Freezing one spin at a time: a lower bound for a C₁₄H₁₄ dication with one hexagon in the Hubbard model

The neutral parent is C₁₄H₁₄, with the SMILES C=CC=C1C=CC=CC1=CC(=C)C=C. Its 14 carbons, numbered in that order, have one π orbital each, and the 14 bonds are 1–2–…–12, 13–14, 4–9 and 11–13. The Hamiltonian is H = −t Σ hᵢⱼ + U Σ nᵢ↑nᵢ↓, where hᵢⱼ = Σσ (c†ᵢσ cⱼσ + h.c.) hops along a bond. Here t = 1 and U = 2, so energies are in units of t.

We bound E₀, the lowest energy of this finite lattice model with 12 π electrons, from below using only 14×14 matrices.

Bounds are rounded outwards (lower ones down, upper ones up), unless marked “about”. Gaps and percentages come from the printed numbers.

The Hückel levels are ±2.283, ±1.855, ±1.544, ±1.197, ±1, ±0.704 and ±0.181, so 12 free electrons close a shell below a gap of 0.523. Minimizing the one-body part and the interaction separately gives about −17.17. From above, the best determinant found, which breaks spin symmetry with |n↑ − n↓| up to 0.43, gives −11.932 and a matrix-product state of bond dimension 200 gives E₀ ≤ −12.856, a correlation energy of 0.924.

Every multiplet has a state with six electrons of each spin. Write H = H↑ + H↓, where H↑ has the up spins' one-body terms and half of the interaction. The down electrons don't move in H↑ (a Falicov–Kimball model), so its minimum is found by freezing them on six atoms, raising those by 1, and filling the lowest six levels. H↓ has the same minimum. There are 3,003 patterns, and all were bounded in interval arithmetic in 0.3 s. These are the lowest eight and the highest two. A bond is cut if just one of its ends holds a frozen electron.

frozen on | equivalent patterns | bonds cut | moving electrons there | energy ≥
{1, 3, 6, 8, 10, 12} | 1 | 10 | 1.35 | −6.8500
{1, 3, 5, 7, 10, 12} | 1 | 10 | 1.36 | −6.8477
{1, 3, 8, 10, 12, 13} | 1 | 10 | 1.34 | −6.8452
{1, 3, 5, 10, 12, 13} | 1 | 10 | 1.34 | −6.8435
{1, 3, 6, 10, 12, 13} | 1 | 10 | 1.35 | −6.8339
{1, 3, 7, 10, 12, 13} | 1 | 10 | 1.35 | −6.8327
{1, 3, 5, 8, 10, 12} | 1 | 10 | 1.41 | −6.8262
{1, 3, 4, 8, 10, 12} | 1 | 9 | 1.38 | −6.8197
{4, 7, 8, 9, 13, 14} | 1 | 5 | not unique | −6.0416
{4, 5, 6, 9, 13, 14} | 1 | 5 | not unique | −6.0405

With {1, 3, 6, 8, 10, 12} frozen, the filled levels are −2.020, −1.662, −1.107, −0.880, −0.740 and −0.439, and the next is 0.505. Before rounding, the filled levels add up to the table's first energy, so E₀ ≥ 2×(−6.8500) = −13.7000. That closes 80% of the distance from −17.17 to the upper bound and leaves 91% of the correlation energy.

Nothing yet makes the frozen and the moving electrons share one density, as the two spins do at Sᶻ = 0 in any multiplet. Adding Σ wᵢ(nᵢ↑ − nᵢ↓) to H↑ and subtracting it from H↓ leaves H unchanged, and keeps the halves mirror images. A moving electron now pays wᵢ and a frozen one −wᵢ. The table gives densities per spin and atom for the pattern above, each rounded on its own, and tuned values of w, with w₁ = 0.

atom | frozen | moving | trial state | w
1 | 1 | 0.17 | 0.38 | 0
2 | 0 | 0.65 | 0.45 | 0.13
3 | 1 | 0.22 | 0.35 | 0.04
4 | 0 | 0.50 | 0.45 | 0.14
5 | 0 | 0.57 | 0.43 | 0.1
6 | 1 | 0.30 | 0.45 | 0.1
7 | 0 | 0.63 | 0.45 | 0.1
8 | 1 | 0.28 | 0.43 | 0.09
9 | 0 | 0.60 | 0.45 | 0.13
10 | 1 | 0.22 | 0.36 | 0.01
11 | 0 | 0.64 | 0.45 | 0.13
12 | 1 | 0.17 | 0.38 | −0.03
13 | 0 | 0.48 | 0.49 | 0.12
14 | 0 | 0.58 | 0.48 | 0.08

lowest patterns now | bonds cut | filled levels' sum ≥ | Σw over the pattern | energy ≥
{2, 7, 9, 11, 12, 14} | 10 | −6.0087 | 0.54 | −6.5487
{1, 2, 4, 6, 8, 11} | 11 | −5.9567 | 0.59 | −6.5467
{2, 4, 9, 11, 12, 14} | 9 | −5.9661 | 0.58 | −6.5461
{2, 5, 9, 11, 12, 14} | 10 | −6.0053 | 0.54 | −6.5453
{3, 5, 9, 11, 12, 14} | 10 | −6.0952 | 0.45 | −6.5452
{3, 5, 6, 8, 11, 14} | 10 | −6.0052 | 0.54 | −6.5452

So E₀ ≥ 2×(−6.5487) = −13.0974, and the gap shrinks by 71%, to 26% of the correlation energy. For other U and electron numbers N the same steps give:

U | N | a lowest pattern at w = 0 | bonds cut | E₀ ≥ | with tuned w | E₀ ≤ (determinant)
−4 | 12 | {2, 5, 7, 9, 11, 14} | 13 | −32.969 | −32.691 | −30.173
0.5 | 12 | {1, 3, 5, 8, 10, 12} | 10 | −16.147 | −15.940 | −15.847
4 | 12 | {1, 3, 8, 10, 12, 13} | 10 | −11.563 | −10.872 | −8.137
8 | 12 | {1, 3, 5, 7, 12, 14} | 9 | −9.475 | −8.799 | −5.500
16 | 12 | {1, 2, 3, 5, 7, 14} | 6 | −8.096 | −7.595 | −4.449
2 | 10 | {1, 10, 12, 13, 14} | 5 | −14.091 | −13.191 | −12.046
2 | 14 | {2, 4, 6, 8, 10, 12, 13} | 14 | −12.385 | −12.385 | −10.773